Free energy of the Ising antiferromagnet in a field on a three-dimensional net with coordination 5 and 6

The infinite net has sites A, B, C and D in each cell (x,y,z). The bonds are A–B, A–B(1,0,0), A–C, A–D, A–D(0,−1,0), B–B(0,0,1), B–C, C–C(0,0,1), C–D, C–D(−1,0,0), D–D(0,0,1) and their translates, where a bare letter means cell 0. Each site has a spin + or −, and δᵢⱼ is 1 for equal spins and 0 otherwise, while uᵢ is 1 for + and 0 for −. The Boltzmann weight has a factor (3/4)^δᵢⱼ for each bond and (5/3)^uᵢ for each site. Up to a shift of the energy's zero, that is H = −ΣJσᵢσⱼ − hΣσᵢ with βJ = −0.144 and βh = 0.255. Z sums these weights on a box of N sites with free boundaries. Bound p = lim (ln Z)/N, which is −βf per site.

Bounds are rounded outwards (lower ones down, upper ones up), and the gaps between them come from the printed numbers.

Give the states +, − independent probabilities (4/7, 3/7) on every site. By Gibbs–Bogoliubov, p is at least any state's entropy plus its mean log weight, here 0.6829 + (275/196) ln(3/4) + (4/7) ln(5/3), so p ≥ 0.5711.

Order the sites by z, then y, then x, then letter, and write the weight as a product of one factor W per site, which depends on that site and on a few earlier ones, its shield. Summing over the last site turns its W into a number R(shield), and so on backwards, so each site multiplies Z by between min R and max R. Moving a positive factor from some sites in one W to their translates in another leaves p unchanged, and can make R more even. Each site is numbered 0, and its shield 1, 2, … is the first k of its list, but always includes those before the semicolon, with which it interacts.
A: D(0,−1,0); D(−1,0,0), C(0,0,−1), D(0,0,−1), A(−1,0,0), B(0,0,−1), B(1,0,−1), C(1,0,−1), D(1,−1,0), D(1,0,−1)
B: A, A(−1,0,0), B(0,0,−1); D(−1,0,0), C(0,0,−1), D(0,0,−1), C(−1,0,0), D(0,−1,0), B(−1,0,0), C(1,0,−1)
C: B, A, D(−1,0,0), C(0,0,−1); D(0,0,−1), C(1,0,−1), D(0,−1,0), C(−1,0,0), D(1,−1,0), B(1,0,−1)
D: C, A, D(0,0,−1); C(1,0,−1), D(1,−1,0), C(0,1,−1), D(1,0,−1), D(0,1,−1), B(1,0,−1), B(0,1,−1)

With nothing moved, only the sites that interact with site 0 matter.
A: W = (3/4)^δ₀₁ · (5/3)^u₀, so R(+) = 5/4 + 1 = 9/4, R(−) = 5/3 + 3/4 = 29/12.
B: W = (3/4)^(δ₀₁ + δ₀₂ + δ₀₃) · (5/3)^u₀, so R(+++) = 45/64 + 1 = 109/64, R(++−) = R(+−+) = R(−++) = 15/16 + 3/4 = 27/16, R(+−−) = R(−+−) = R(−−+) = 5/4 + 9/16 = 29/16, R(−−−) = 5/3 + 27/64 = 401/192.
C: W = (3/4)^(δ₀₁ + δ₀₂ + δ₀₃ + δ₀₄) · (5/3)^u₀, so R(++++) = 135/256 + 1 = 391/256, R(+++−) = R(++−+) = R(+−++) = R(−+++) = 45/64 + 3/4 = 93/64, R(+−−−) = R(−+−−) = R(−−+−) = R(−−−+) = 5/4 + 27/64 = 107/64, R(−−−−) = 5/3 + 81/256 = 1523/768, and otherwise R = 3/2.
D: W = (3/4)^(δ₀₁ + δ₀₂ + δ₀₃) · (5/3)^u₀, so R(+++) = 45/64 + 1 = 109/64, R(++−) = R(+−+) = R(−++) = 15/16 + 3/4 = 27/16, R(+−−) = R(−+−) = R(−−+) = 5/4 + 9/16 = 29/16, R(−−−) = 5/3 + 27/64 = 401/192.
Hence 9/4 × 27/16 × 93/64 × 27/16 ≤ e^(4p) ≤ 29/12 × 401/192 × 1523/768 × 401/192, and 0.557 ≤ p ≤ 0.760.

At k = 1, move factors from 1,2 of C to 0,1 of B; 1,2 of D to 0,2 of C; 1 of A to 0 of D; 2 of B to 0 of A; 3 of B to 0 of B; 1 of C to 0 of B; 4 of C to 0 of C and 1 of D to 0 of C.
A: W = (3/4)^δ₀₁ · (5/3)^u₀ · (16/15)^u₁ · (16/17)^u₀, so R(+) = 64/51 + 16/15 = 592/255, R(−) = 80/51 + 3/4 = 473/204.
B: W = (3/4)^(δ₀₁ + δ₀₂ + δ₀₃) · (5/3)^u₀ · (16/15)^δ₀₁ · (17/16)^u₂ · (13/14)^(u₀ − u₃) · (11/12)^u₀, so R(+++) = 0.7305 + 1.1442 ≈ 1.875, R(++−) = 1.701, R(+−+) = 1.724, R(+−−) = 1.1349 + 0.5625 ≈ 1.697, R(−++) = 1.828, R(−+−) = 1.768, R(−−+) = 1.792, R(−−−) = 1.869.
C: W = (3/4)^(δ₀₁ + δ₀₂ + δ₀₃ + δ₀₄) · (5/3)^u₀ · (15/16)^(u₀ + δ₁₂) · (14/13)^δ₀₂ · (12/11)^u₁ · (12/13)^(u₀ − u₄), so R(++++) = 1.652, R(+++−) = 1.437, R(++−+) = 1.557, R(++−−) = 1.469, R(+−++) = 1.674, R(+−+−) = 1.546, R(+−−+) = 1.675, R(+−−−) = 1.180 + 0.496 = 1.676, R(−+++) = 1.522, R(−++−) = 0.8737 + 0.5625 ≈ 1.436, R(−+−+) = 1.556, R(−+−−) = 1.587, R(−−++) = 1.439, R(−−+−) = 1.440, R(−−−+) = 1.560, R(−−−−) = 1.672.
D: W = (3/4)^(δ₀₁ + δ₀₂ + δ₀₃) · (5/3)^u₀ · (13/14)^δ₁₂ · (15/16)^(u₀ − u₁), so R(+++) = 1.643, R(++−) = 1.613, R(+−+) = 1.738, R(+−−) = 1.250 + 0.600 = 1.850, R(−++) = 1.629, R(−+−) = 1.734, R(−−+) = 1.088 + 0.522 = 1.610, R(−−−) = 1.843.
Hence, rounding outwards, 473/204 × 1.697 × 1.436 × 1.610 ≤ e^(4p) ≤ 592/255 × 1.875 × 1.676 × 1.850, and 0.551 ≤ p ≤ 0.651.

Next, arbitrary moved factors are optimized for each side separately, the lower one by a local search. The upper bound is then the Markov entropy decomposition, which replaces the entropy per site by that of a site given its shield. Gaps are relative to Δ = p − 0.5530, the gain over uniformly random states, which is 0.0446 at the midpoint of the best bounds.
k | shield states | p ≥ | p ≤ | gap/Δ | time
1 | 34 | 0.579 | 0.627 | 108% | 0.2 s
2 | 36 | 0.579 | 0.626 | 105% | 0.2 s
3 | 40 | 0.581 | 0.626 | 101% | 0.2 s
4 | 64 | 0.582 | 0.619 | 83% | 0.3 s
6 | 256 | 0.592 | 0.605 | 29% | 0.4 s
8 | 1,024 | 0.5956 | 0.5996 | 9.0% | 2 s
10 | 4,096 | 0.5964 | 0.5987 | 5.2% | 13 s

The Bethe approximation, 0.5984, is not excluded by the bounds. At k = 6, the upper bound is 0.760 with nothing moved, 0.655 with one-site factors, 0.606 with pairs and 0.605 with triples, as with all factors.

The local distribution that attains the k = 10 upper bound has, uncertified, ⟨δᵢⱼ⟩ = 0.438 and ⟨uᵢ⟩ = 0.566, against 0.510 and 0.571 in the product state. With the weight (5/3)^(uᵢ) changed to w^(uᵢ), the bounds on p are these.
w | product state ≥ | k = 6 ≥ | k = 6 ≤
6/5 | 0.391 | 0.412 | 0.426
4/3 | 0.446 | 0.468 | 0.482
3/2 | 0.511 | 0.532 | 0.546
5/3 | 0.571 | 0.592 | 0.605
2 | 0.677 | 0.698 | 0.710
5/2 | 0.813 | 0.833 | 0.844
4 | 1.123 | 1.1402 | 1.1479